A screened interlayer exciton

For layers 0.25 apart with screening length r₀ = 10, the attraction is modelled as v = ∫₀^∞ e^(−t) dt/√(r² + 0.0625 + 100t²). In excitonic units the relative motion in the continuum plane has H = −½∇² + V, with V = −v. Enclose E, the lowest level with angular momentum m = 2.

Bounds are rounded outwards (lower ones down, upper ones up), and coefficients so as to lower each tangent and raise the parabola. Gaps and percentages come from the printed numbers.

On radial functions, with measure r dr, H = −½(d²/dr² + (1/r)d/dr) + 2/r² + V. Near 0, v ≈ 0.3829, and far out v ≈ 1/r − (3201/32)/r³. Since V ≥ −1/r, the Coulomb level with no nodes, n = 5/2, gives E ≥ −1²/(2·2.5²) = −2/25. V is convex in 1/r, so it lies above its tangent at r = 11, −0.01893 − 0.5666/r. Hence E ≥ −0.01893 − 0.5666²/(2·2.5²) ≥ −0.04462. V is concave in r², so it lies below the parabola −0.0814 + 0.0001162r² that touches at r = 14. Its frequency is ω = √0.0002324, so E ≤ −0.0814 + 3ω ≤ −0.0356.

The positive function ψ = r² (r + 4.7)^(1.175) exp(−0.289r) has
  Hψ/ψ = V − 0.0417605 + 0.0975/r + 0.964575/(r + 4.7) − 0.1028125/(r + 4.7)².
Interval arithmetic shows that this exceeds −0.0425 everywhere, so by Barta's theorem E does too.
Some values, each from the unrounded v:
r | r·v | V | tangent | parabola | Hψ/ψ
0.4 | 0.129 | −0.321 | −1.44 | −0.0814 | 0.0657
1 | 0.248 | −0.248 | −0.586 | −0.0813 | −0.0264
3 | 0.469 | −0.156 | −0.208 | −0.0804 | −0.0420
7 | 0.673 | −0.0962 | −0.0999 | −0.0757 | −0.0423
10 | 0.754 | −0.0754 | −0.0756 | −0.0698 | −0.0423
20 | 0.881 | −0.0441 | −0.0473 | −0.0349 | −0.0421
30 | 0.930 | −0.0310 | −0.0378 | 0.0232 | −0.0418
70 | 0.982 | −0.0140 | −0.0270 | 0.488 | −0.0415

Temple's E ≥ ⟨H⟩ − variance/(ρ − ⟨H⟩) needs a floor ρ under all but one level of m = 2. The tangent at r = 17, with n = 7/2, gives −0.00963 − 0.6924²/(2·3.5²) ≥ −0.0292. That is used as ρ. The trial φ = r² (1 + 0.28r)exp(−0.28r) has Hφ = r² (0.2352 − 0.010976r)exp(−0.28r) + Vφ, so ⟨H⟩ ≈ 0.02352 − 0.06573 = −0.04221, the first term being kinetic, with variance 2.63e-7. Subtracting 2.63e-7/0.0130 gives E ≥ −0.04224.

Lehmann's and Ritz's bounds from r² (1 + αr)exp(−αr), with a geometric sequence of α chosen afresh in each row. The moments (uncertified) are Ritz's, and the variance is that of the mixture with the highest Temple bound. Gaps are relative to the binding at the best upper bound.
functions | first α | ratio | ⟨r⟩ | ⟨v⟩ | variance | lower | upper | gap/binding | seconds, given the α
1 | 0.28 | – | 13.5 | 0.0657 | 2.6e-7 | −0.042232 | −0.042211 | 5.0e-4 | 0.007
2 | 0.28 | 1.2 | 13.3 | 0.0664 | 7.6e-8 | −0.0422245 | −0.0422192 | 1.3e-4 | 0.009
3 | 0.2 | 1.2 | 13.2 | 0.0665 | 5.0e-8 | −0.0422244 | −0.0422204 | 9.5e-5 | 0.01
5 | 0.3 | 1.2 | 13.2 | 0.0665 | 3.0e-9 | −0.04222088 | −0.04222072 | 3.8e-6 | 0.01
8 | 0.2 | 1.2 | 13.2 | 0.0665 | 2.8e-10 | −0.042220791 | −0.042220770 | 5.0e-7 | 0.02

So −0.042220791 ≤ E ≤ −0.042220770. Half of the variance comes from r < 5.5 with one function, and from r < 1.7 with 8. Relative to the binding energy, the earlier lower bounds fall short of the best upper one by 89% (Coulomb), 5.7% (tangent) and 0.66% (Barta).

Varying r₀:
r₀ | tangent | parabola | lower | upper
3.5 | −0.0637 | −0.0477 | −0.060657 | −0.060656
7 | −0.0514 | −0.0402 | −0.048664 | −0.048663
10 | −0.04462 | −0.0356 | −0.042221 | −0.042220
14 | −0.0384 | −0.0312 | −0.036323 | −0.036322
28 | −0.02686 | −0.02265 | −0.025465 | −0.025464